A four-state model of the dipole moment μ_z of fulminate, bounded by hand

Fulminate, CNO⁻, is linear, in the order C–N–O along z. It has C–N = 1.19 Å and N–O = 1.25 Å. Take the Coulomb Hamiltonian Ĥ of 12 electrons (10 more are frozen) in 9 orbitals: 6σ² 1π⁴ 7σ² 2π⁴ of Hartree–Fock (RHF) in aug-cc-pVDZ, and the lowest 3 of the 4 virtual combinations closest to the STO-3G space. A is the dipole moment μ_z, Σqz over all charges q, about the centre of nuclear charge (in D).

Keep only the RHF determinant Φ and the normalized parts 2π² → 3π² of ĤΦ, 2π → 3π of AΦ and 1π² → 3π² of ĤΦ. In that order, rounding defines a finite model. With rows separated by semicolons, the energy above Φ's, in 0.01 Eh, is
H = [0, 22, 0, 17; 22, 125, 18, 14; 0, 18, 65, 10; 17, 14, 10, 162],
and A = 0.984 + 0.1B, with
B = [0, 0, 67, 0; 0, 83, 82, 0; 67, 82, 42, 0; 0, 0, 0, 101].
Enclose ⟨B⟩ in the lowest eigenvector ψ of H, whose eigenvalue is E₀. Bounds are rounded outwards.

The bounds on s² and 2sΔ, and the second proof's energy U, are rounded up before they are used. Widths and the percentage come from the printed numbers.

Without its first row and column, H has Gershgorin discs that start at 125 − 18 − 14 = 93, 65 − 18 − 10 = 37 and 162 − 14 − 10 = 138. By interlacing, its second eigenvalue is at least β = 37. The discs of B give −107 ≤ B ≤ 191. A trial vector with mean energy U and variance σ² is within an angle of ψ whose sine s obeys s² ≤ σ²/(σ² + (β − U)²). If B has mean b and variance Δ² in it, splitting ψ along and across it gives b − 2sΔ − s²(b + 107) ≤ ⟨B⟩ ≤ b + 2sΔ + s²(191 − b).

Φ itself has U = b = 0, σ² = 22² + 17² = 773 and Δ² = 67² = 4489. So s² ≤ 773/(773 + 37²) ≈ 0.361, 2sΔ ≤ 80.6, and ⟨B⟩ lies in [−120, 150].

First-order perturbation theory gives (1, −22/125, 0/65, −17/162), and 20 times that rounds to v = (20, −4, 0, −2). Then v·v = 420, Hv = (−122, −88, −92, −40) and Bv = (0, −332, 1012, −202), so U = −2008/420 ≈ −4.7810, σ² = 32692/420 − U² ≈ 54.981, b = 1732/420 ≈ 4.124 and Δ² = 1175172/420 − b² ≈ 2781. So s² ≤ 54.981/(54.981 + 41.781²) ≈ 0.0306, 2sΔ ≤ 18.5, and ⟨B⟩ lies in [−18, 29].

Correcting each entry but the first by its residual over H_ii − U gives (20, −4 + 107.1/129.8, 92/69.8, −2 + 49.6/166.8), and 5 times that rounds to v = (100, −16, 7, −9). Then v·v = 10386, Hv = (−505, 200, 77, 88) and Bv = (469, −754, 5682, −909), so U = −53953/10386 ≈ −5.19478, σ² = 308698/10386 − U² ≈ 2.7368, b = 106919/10386 ≈ 10.295 and Δ² = 33899882/10386 − b² ≈ 3158. So s² ≤ 2.7368/(2.7368 + 42.195²) ≈ 0.00154, 2sΔ ≤ 4.42, and ⟨B⟩ lies in [5.6, 15.0].

A second proof needs no gap. If H + λB − L is positive, its mean in ψ gives λ⟨B⟩ ≥ L − E₀ ≥ L − U, with U = −5.194 from the last v. Each L is just under the lowest eigenvalue of H + λB, found numerically, at the best of 12 round λ of each sign. For λ = 0.02 and L = −5.06 that matrix is [5.06, 22, 1.34, 17; 22, 131.72, 19.64, 14; 1.34, 19.64, 70.9, 10; 17, 14, 10, 169.08]. Eliminating from the last row up, exactly but shown rounded, leaves [3.3507, 20.5924, 0.3346; 20.5924, 130.5608, 18.812; 0.3346, 18.812, 70.3086], then [3.3492, 20.5029; 20.5029, 125.5274], and finally 3.3492 − 20.5029²/125.5274 ≈ 0.0003. All pivots are positive, so ⟨B⟩ ≥ (−5.06 + 5.194)/0.02 = 6.7.

For λ = −0.02 and L = −5.415 that matrix is [5.415, 22, −1.34, 17; 22, 128.755, 16.36, 14; −1.34, 16.36, 69.575, 10; 17, 14, 10, 165.395]. Eliminating from the last row up, exactly but shown rounded, leaves [3.6677, 20.561, −2.3678; 20.561, 127.57, 15.5135; −2.3678, 15.5135, 68.9704], then [3.5864, 21.0936; 21.0936, 124.0805], and finally 3.5864 − 21.0936²/124.0805 ≈ 0.0005. All pivots are positive, so ⟨B⟩ ≤ (−5.415 + 5.194)/(−0.02) = 11.05.

The second proof's interval is 2.2 times narrower than the first proof's best. Together they put ⟨B⟩ in [6.7, 11.05], and this model's ⟨A⟩ in [1.654, 2.089] D. Diagonalization (uncertified) gives E₀ = −5.218, a second eigenvalue of 60.3 against β = 37, and ⟨B⟩ = 8.874, of whose size the width is 49%. With all ¹A₁ states of these orbitals, ⟨A⟩ would be 1.54; the bounds cover neither the truncation nor the rounding.